A lower bound worked in full for methylenephosphorane (H₃PCH₂) with C–H at 1.6 Å, (4e, 4o)

The model geometry is Cs, with these bond lengths in Å: C–P 1.67; P–H1, P–H2 1.41; P–H3 1.45; C–H4, C–H5 1.09. Angles: H3–P–C 130°, H1–P–C 113°, H4–C–P 118°. Dihedrals: H3–P–C–H4 76°, H1–P–C–H4 −45°, H2–P–C–H4 −163°. From there C–H4 and C–H5 are set to 1.6 Å, the pieces moving rigidly. H is the Coulomb Hamiltonian of 4 electrons in the 4 natural orbitals of a ¹A′ CASSCF/cc-pVDZ solution, with 11 inner orbitals (9 a′, 2 a″) kept full.

Orbitals (Cs labels; main atomic weights):
1 (a′): σ(C–H); H4/H5 1s 43%, C 2p 33%
2 (a″): σ(C–H); H4/H5 1s 52%, C 2p 46%
3 (a′): σ*(C–H); H4/H5 1s 55%, C 2s 22%
4 (a″): σ*(C–H); C 2p 50%, H4/H5 1s 47%

With E_pq = Σ_σ a†_pσ a_qσ, and leaving out the constant energy of the nuclei and inner orbitals, H = Σ h_pq E_pq + ½ Σ (pq|rs)(E_pq E_rs − δ_qr E_ps). The integrals below, rounded to whole millihartrees (mEh), define this finite model, whose lower bounds say nothing about the continuum. Those not related to them by permutation symmetry are zero.
h₁₁ = −1656, h₂₂ = −1517, h₃₃ = −1277, h₄₄ = −1200, h₁₃ = −182, h₂₄ = 127
(11|11) = 451, (22|22) = 403, (33|33) = 468, (44|44) = 468, (11|22) = 404, (11|33) = 446, (11|44) = 421, (22|33) = 408, (22|44) = 419, (33|44) = 437
(12|12) = 106, (13|13) = 117, (14|14) = 48, (23|23) = 76, (24|24) = 109, (34|34) = 113
(11|13) = 73, (11|24) = −37, (12|14) = 29, (12|23) = −59, (12|34) = −102, (13|22) = 23, (13|24) = −93, (13|33) = 55, (13|44) = 50, (14|23) = −57, (14|34) = −36, (22|24) = −25, (23|34) = 67, (24|33) = −16, (24|44) = −59

Enclose its lowest singlet energy E by a trial state and a certificate short enough to check.

Energy bounds are rounded outwards (lower ones down, upper ones up), and floors on eigenvalues and the certificate's constant are rounded down. Gaps come from the printed energies.

The determinant Φ with occupations |2200⟩ has E₀ = 2h₁₁ + 2h₂₂ + (11|11) + (22|22) + 4(11|22) − 2(12|12) = −4088. These orthogonal functions have its spin:
E₃₁E₄₂Φ, with squared norm 4 and coupling to Φ 4(13|24) − 2(14|23) = −258
E₃₂²Φ/2, with coupling to Φ (23|23) = 76, lies −2h₂₂ + 2h₃₃ − (22|22) + (33|33) − 4(11|22) + 4(11|33) + 2(12|12) − 2(13|13) = 691 above it
E₃₁²Φ/2, with coupling to Φ (13|13) = 117
E₄₂²Φ/2, with coupling to Φ (24|24) = 109
E₄₁²Φ/2, with coupling to Φ (14|14) = 48
On Φ and these, H − E₀ has the lower triangle [0; −258, 4110; 76, 318, 691; 117, −168, 106, 851; 109, −168, 113, 0, 883; 48, 318, 0, 113, 106, 983]. The coefficients 1, 0.06, −0.1, −0.1, −0.09, −0.05 give E ≤ −4088 − 49.8098/1.045 ≤ −4135.66. Full CI, which is numerically exact, gives E ≤ −4156.999, so the correlation energy E₀ − E is 68.999 mEh.

On 4 electrons, H is a sum over pairs of K = (h + h′)/3 + v, where h and h′ act on the pair's two electrons and v is their repulsion. A singlet has on average 3 singlet and 3 triplet pairs. Each costs at least K's lowest eigenvalue for its spin (the D condition). The normalized pair 11 has 2×(−1656)/3 + 451 = −653.0, and 12 has (−1656 − 1517)/3 + 404 ± 106. Here are K's blocks, as rounded lower triangles, each with a floor on its eigenvalues that was proved by exact elimination.
Singlet 11, 13, 22, 24, 33, 44: [−653.0; 17.4, −414.7; 106.0, −83.4, −608.3; 41.0, −159.0, 24.5, −377.7; 117.0, −8.0, 76.0, 94.8, −383.3; 48.0, −50.9, 109.0, −23.6, 113.0, −332.0] ≥ −763.0
Singlet 12, 14, 23, 34: [−547.7; 34.3, −483.0; −96.7, −195.0, −447.3; −150.0, −46.7, 93.3, −275.7] ≥ −677.3
Triplet 12, 14, 23, 34: [−759.7; −23.7, −579.0; −21.3, −9.0, −599.3; −36.0, 25.3, 40.7, −501.7] ≥ −768.6
Triplet 13, 24: [−648.7; −45.0, −595.7] ≥ −674.5
So E ≥ −3×763.0 − 3×768.6 = −4594.8, a gap of 635% of the correlation energy.

Holes give the Q condition. The full shell has the Fock elements F₁₁ = −1656 + 451 + 2×404 − 106 + 2×446 − 117 + 2×421 − 48 = 1066, F₂₂ = −1517 + 403 + 2×404 − 106 + 2×408 − 76 + 2×419 − 109 = 1057, F₃₃ = −1277 + 468 + 2×446 − 117 + 2×408 − 76 + 2×437 − 113 = 1467, F₄₄ = −1200 + 468 + 2×421 − 48 + 2×419 − 109 + 2×437 − 113 = 1552, F₁₃ = 187 and F₂₄ = −159, and the energy tr(h + F) = −508. Its 4 holes have −F for h and the same repulsion, and form 3 singlet and 3 triplet pairs.
Singlet 11, 13, 22, 24, 33, 44: [−259.7; 15.1, −281.3; 106.0, −83.4, −301.7; 41.0, −159.0, 39.6, −341.7; 117.0, −10.4, 76.0, 94.8, −510.0; 48.0, −50.9, 109.0, −8.5, 113.0, −566.7] ≥ −685.3
Singlet 12, 14, 23, 34: [−197.7; 45.0, −403.7; −98.3, −195.0, −357.3; −150.0, −48.3, 104.0, −456.3] ≥ −587.9
Triplet 12, 14, 23, 34: [−409.7; −13.0, −499.7; −19.7, −9.0, −509.3; −36.0, 23.7, 30.0, −682.3] ≥ −693.9
Triplet 13, 24: [−515.3; −45.0, −559.7] ≥ −587.7
So E ≥ −508 − 3×685.3 − 3×693.9 = −4645.6, a gap of 708%.

Subtracting squares first does better. Let γ_pq = ⟨E_pq⟩ and Γ_pq,rs = Σ_στ ⟨a†_pσ a†_qτ a_sτ a_rσ⟩ = Γ_qp,sr = Γ_rs,pq in a real state, so that ⟨H⟩ = Σ h_pq γ_pq + ½ Σ (pr|qs) Γ_pq,rs. ‖B‖² is ⟨B†B⟩ summed over any spin components, P†_pq = a†_p↑a†_q↓ + a†_q↑a†_p↓ (one term if p = q), and σ_pq = a†_p σ a_q with Pauli's matrices.
s₁ = ‖P†₁₂ − 0.58P†₂₃ + 0.46P†₁₄ − 0.23P†₃₄‖² = 3.2018 − 1.2116γ₁₁ − 1.3364γ₂₂ − 0.3893γ₃₃ − 0.2645γ₄₄ + 1.3716γ₁₃ − 1.1868γ₂₄ + Γ₁₂,₁₂ + Γ₁₂,₂₁ + 0.2116Γ₁₄,₁₄ + 0.2116Γ₁₄,₄₁ + 0.3364Γ₂₃,₂₃ + 0.3364Γ₂₃,₃₂ + 0.0529Γ₃₄,₃₄ + 0.0529Γ₃₄,₄₃ + 0.92Γ₁₂,₁₄ − 1.16Γ₁₂,₂₃ − 1.16Γ₁₂,₃₂ − 0.46Γ₁₂,₃₄ + 0.92Γ₁₂,₄₁ − 0.46Γ₁₂,₄₃ − 0.5336Γ₁₄,₂₃ − 0.5336Γ₁₄,₃₂ − 0.2116Γ₁₄,₃₄ − 0.2116Γ₁₄,₄₃ + 0.2668Γ₂₃,₃₄ + 0.2668Γ₂₃,₄₃
s₂ = ‖P†₂₂ + 0.82P†₁₁ + 0.22P†₃₃ + 0.16P†₄₄‖² = 1.7464 − 0.6724γ₁₁ − γ₂₂ − 0.0484γ₃₃ − 0.0256γ₄₄ + 0.3362Γ₁₁,₁₁ + 0.5Γ₂₂,₂₂ + 0.0242Γ₃₃,₃₃ + 0.0128Γ₄₄,₄₄ + 0.82Γ₁₁,₂₂ + 0.1804Γ₁₁,₃₃ + 0.1312Γ₁₁,₄₄ + 0.22Γ₂₂,₃₃ + 0.16Γ₂₂,₄₄ + 0.0352Γ₃₃,₄₄
s₃ = ‖E₁₃ − 0.9E₂₄ + 0.28E₃₁ − 0.26E₄₂‖² = 0.0784γ₁₁ + 0.0676γ₂₂ + γ₃₃ + 0.81γ₄₄ + 1.0784Γ₁₃,₃₁ + 0.8776Γ₂₄,₄₂ + 0.56Γ₁₁,₃₃ − 1.024Γ₁₂,₃₄ − 1.9456Γ₁₄,₃₂ + 0.468Γ₂₂,₄₄
s₄ = ‖E₃₄ − 0.87E₁₂‖² = 0.7569γ₂₂ + γ₄₄ + 0.7569Γ₁₂,₂₁ + Γ₃₄,₄₃ − 1.74Γ₁₄,₂₃
s₅ = ‖P†₂₄ − 0.97P†₁₃ + 0.87P†₂₂ + 0.11P†₄₄‖² = 4.6508 − 0.9409γ₁₁ − 1.7569γ₂₂ − 0.9409γ₃₃ − 1.0121γ₄₄ − 1.96γ₂₄ + 0.9409Γ₁₃,₁₃ + 0.9409Γ₁₃,₃₁ + 0.37845Γ₂₂,₂₂ + Γ₂₄,₂₄ + Γ₂₄,₄₂ + 0.00605Γ₄₄,₄₄ − 1.6878Γ₁₃,₂₂ − 1.94Γ₁₃,₂₄ − 1.94Γ₁₃,₄₂ − 0.2134Γ₁₃,₄₄ + 1.74Γ₂₂,₂₄ + 0.0957Γ₂₂,₄₄ + 0.22Γ₂₄,₄₄
s₆ = ‖E₁₄ + 0.32E₂₁ − 0.31E₁₂ + 0.29E₂₃‖² = 0.1024γ₁₁ + 0.0961γ₂₂ + 0.0841γ₃₃ + γ₄₄ + 0.1856γ₁₃ − 0.62γ₂₄ + 0.1985Γ₁₂,₂₁ + Γ₁₄,₄₁ + 0.0841Γ₂₃,₃₂ − 0.1984Γ₁₁,₂₂ + 0.64Γ₁₁,₂₄ + 0.1856Γ₁₂,₂₃ − 0.62Γ₁₂,₄₁ − 0.1798Γ₁₃,₂₂ + 0.58Γ₁₃,₄₂
s₇ = ‖E₂₃ − 0.75E₁₄ + 0.14E₃₂ − 0.09E₄₁‖² = 0.0081γ₁₁ + 0.0196γ₂₂ + γ₃₃ + 0.5625γ₄₄ + 0.5706Γ₁₄,₄₁ + 1.0196Γ₂₃,₃₂ + 0.135Γ₁₁,₄₄ − 0.39Γ₁₂,₄₃ − 1.5252Γ₁₃,₄₂ + 0.28Γ₂₂,₃₃
s₈ = ‖σ₁₃ − 0.83σ₂₄ − 0.23σ₃₁ + 0.19σ₄₂‖² = 0.1587γ₁₁ + 0.1083γ₂₂ + 3γ₃₃ + 2.0667γ₄₄ − 2.1058Γ₁₃,₁₃ − 1.0529Γ₁₃,₃₁ − 1.45Γ₂₄,₂₄ − 0.725Γ₂₄,₄₂ + 1.38Γ₁₁,₃₃ − 0.7618Γ₁₂,₃₄ − 1.5236Γ₁₂,₄₃ + 3.4948Γ₁₄,₂₃ + 1.7474Γ₁₄,₃₂ + 0.9462Γ₂₂,₄₄
s₉ = ‖P†₁₃ − 0.47P†₁₁‖² = 2.2209 − 1.2209γ₁₁ − γ₃₃ + 0.94γ₁₃ + 0.11045Γ₁₁,₁₁ + Γ₁₃,₁₃ + Γ₁₃,₃₁ − 0.94Γ₁₁,₁₃

In ⟨H⟩ − 91s₁ − 134s₂ − 94.4s₃ − 31.3s₄ − 56s₅ − 53s₆ − 51s₇ − 7s₈ − 14.3s₉, these coefficients change:
constant: −3.2018×91 − 1.7464×134 − 4.6508×56 − 2.2209×14.3 ≥ −817.59
γ₁₁: −1656 + 1.2116×91 + 0.6724×134 − 0.0784×94.4 + 0.9409×56 − 0.1024×53 − 0.0081×51 − 0.1587×7 + 1.2209×14.3 ≈ −1399.85
γ₂₂: −1517 + 1.3364×91 + 134 − 0.0676×94.4 − 0.7569×31.3 + 1.7569×56 − 0.0961×53 − 0.0196×51 − 0.1083×7 ≈ −1199.92
γ₃₃: −1277 + 0.3893×91 + 0.0484×134 − 94.4 + 0.9409×56 − 0.0841×53 − 51 − 3×7 + 14.3 ≈ −1338.96
γ₄₄: −1200 + 0.2645×91 + 0.0256×134 − 0.81×94.4 − 31.3 + 1.0121×56 − 53 − 0.5625×51 − 2.0667×7 ≈ −1319.74
γ₁₃: −364 − 1.3716×91 − 0.1856×53 − 0.94×14.3 ≈ −512.09
γ₂₄: 254 + 1.1868×91 + 1.96×56 + 0.62×53 ≈ 504.62
Γ₁₁,₁₁: 225.5 − 0.3362×134 − 0.11045×14.3 ≈ 178.87
Γ₁₂,₁₂: 404 − 91 = 313
Γ₁₂,₂₁: 106 − 91 − 0.7569×31.3 − 0.1985×53 ≈ −19.21
Γ₁₃,₁₃: 446 − 0.9409×56 + 2.1058×7 − 14.3 ≈ 393.75
Γ₁₃,₃₁: 117 − 1.0784×94.4 − 0.9409×56 + 1.0529×7 − 14.3 ≈ −44.42
Γ₁₄,₁₄: 421 − 0.2116×91 ≈ 401.74
Γ₁₄,₄₁: 48 − 0.2116×91 − 53 − 0.5706×51 ≈ −53.36
Γ₂₂,₂₂: 201.5 − 0.5×134 − 0.37845×56 ≈ 113.31
Γ₂₃,₂₃: 408 − 0.3364×91 ≈ 377.39
Γ₂₃,₃₂: 76 − 0.3364×91 − 0.0841×53 − 1.0196×51 ≈ −11.07
Γ₂₄,₂₄: 419 − 56 + 1.45×7 = 373.15
Γ₂₄,₄₂: 109 − 0.8776×94.4 − 56 + 0.725×7 ≈ −24.77
Γ₃₃,₃₃: 234 − 0.0242×134 ≈ 230.76
Γ₃₄,₃₄: 437 − 0.0529×91 ≈ 432.19
Γ₃₄,₄₃: 113 − 0.0529×91 − 31.3 ≈ 76.89
Γ₄₄,₄₄: 234 − 0.0128×134 − 0.00605×56 ≈ 231.95
Γ₁₁,₁₃: 146 + 0.94×14.3 ≈ 159.44
Γ₁₁,₂₂: 106 − 0.82×134 + 0.1984×53 ≈ 6.64
Γ₁₁,₂₄: 58 − 0.64×53 = 24.08
Γ₁₁,₃₃: 117 − 0.1804×134 − 0.56×94.4 − 1.38×7 ≈ 30.3
Γ₁₁,₄₄: 48 − 0.1312×134 − 0.135×51 ≈ 23.53
Γ₁₂,₁₄: −74 − 0.92×91 = −157.72
Γ₁₂,₂₃: −118 + 1.16×91 − 0.1856×53 ≈ −22.28
Γ₁₂,₃₂: 46 + 1.16×91 = 151.56
Γ₁₂,₃₄: −186 + 0.46×91 + 1.024×94.4 + 0.7618×7 ≈ −42.14
Γ₁₂,₄₁: 58 − 0.92×91 + 0.62×53 = 7.14
Γ₁₂,₄₃: −114 + 0.46×91 + 0.39×51 + 1.5236×7 ≈ −41.58
Γ₁₃,₂₂: −118 + 1.6878×56 + 0.1798×53 ≈ −13.95
Γ₁₃,₂₄: −204 + 1.94×56 = −95.36
Γ₁₃,₄₂: −114 + 1.94×56 − 0.58×53 + 1.5252×51 ≈ 41.69
Γ₁₃,₄₄: −72 + 0.2134×56 ≈ −60.05
Γ₁₄,₂₃: −204 + 0.5336×91 + 1.74×31.3 − 3.4948×7 ≈ −125.44
Γ₁₄,₃₂: −186 + 0.5336×91 + 1.9456×94.4 − 1.7474×7 ≈ 33.99
Γ₁₄,₃₄: 100 + 0.2116×91 ≈ 119.26
Γ₁₄,₄₃: −72 + 0.2116×91 ≈ −52.74
Γ₂₂,₂₄: −50 − 1.74×56 = −147.44
Γ₂₂,₃₃: 76 − 0.22×134 − 0.28×51 = 32.24
Γ₂₂,₄₄: 109 − 0.16×134 − 0.468×94.4 − 0.0957×56 − 0.9462×7 ≈ 31.4
Γ₂₃,₃₄: 134 − 0.2668×91 ≈ 109.72
Γ₂₃,₄₃: −32 − 0.2668×91 ≈ −56.28
Γ₂₄,₄₄: −118 − 0.22×56 = −130.32
Γ₃₃,₄₄: 113 − 0.0352×134 ≈ 108.28
Sharing each, unrounded, among its equal moments gives new integrals, and a new K.
Singlet 11, 13, 22, 24, 33, 44: [−575.49; −7.96, −563.60; 6.64, −9.87, −573.34; 17.03, −26.84, 14.68, −491.51; 30.30, −42.92, 32.24, 94.75, −431.12; 23.53, −42.46, 31.40, 26.79, 108.28, −415.94] ≥ −581.84
Singlet 12, 14, 23, 34: [−572.80; 8.81, −558.14; −20.71, −45.73, −479.97; −41.86, −52.09, 110.82, −377.16] ≥ −581.80
Triplet 12, 14, 23, 34: [−534.38; 1.67, −451.43; −1.57, −79.72, −457.84; −0.28, 0.65, −1.10, −530.93] ≥ −534.46
Triplet 13, 24: [−474.76; −68.52, −441.97] ≥ −528.83
So E ≥ −817.59 − 3×581.84 − 3×534.46 = −4166.49, a gap of 14%, and with the short trial state −4166.49 ≤ E ≤ −4135.66.

What each square buys, with the weights optimized afresh each time:
square | E ≥ with those up to it | E ≥ with all but it
s₁ | −4413 | −4362
s₂ | −4288.6 | −4365
s₃ | −4235.5 | −4236.7
s₄ | −4226.1 | −4184.0
s₅ | −4196.2 | −4223.6
s₆ | −4181.3 | −4191.1
s₇ | −4174.5 | −4173.1
s₈ | −4170.5 | −4171.8
s₉ | −4165.9 | −4170.5

A semidefinite program over all squares of aa, a†a† and a†a (DQG) certifies −4158.309 (a gap of 1.9%, in 0.02 s). Adding T1 and T2′, the sums of two squares of cubic operators whose three-electron terms cancel, gives −4157.006 (a gap of 0.010%, in 0.04 s).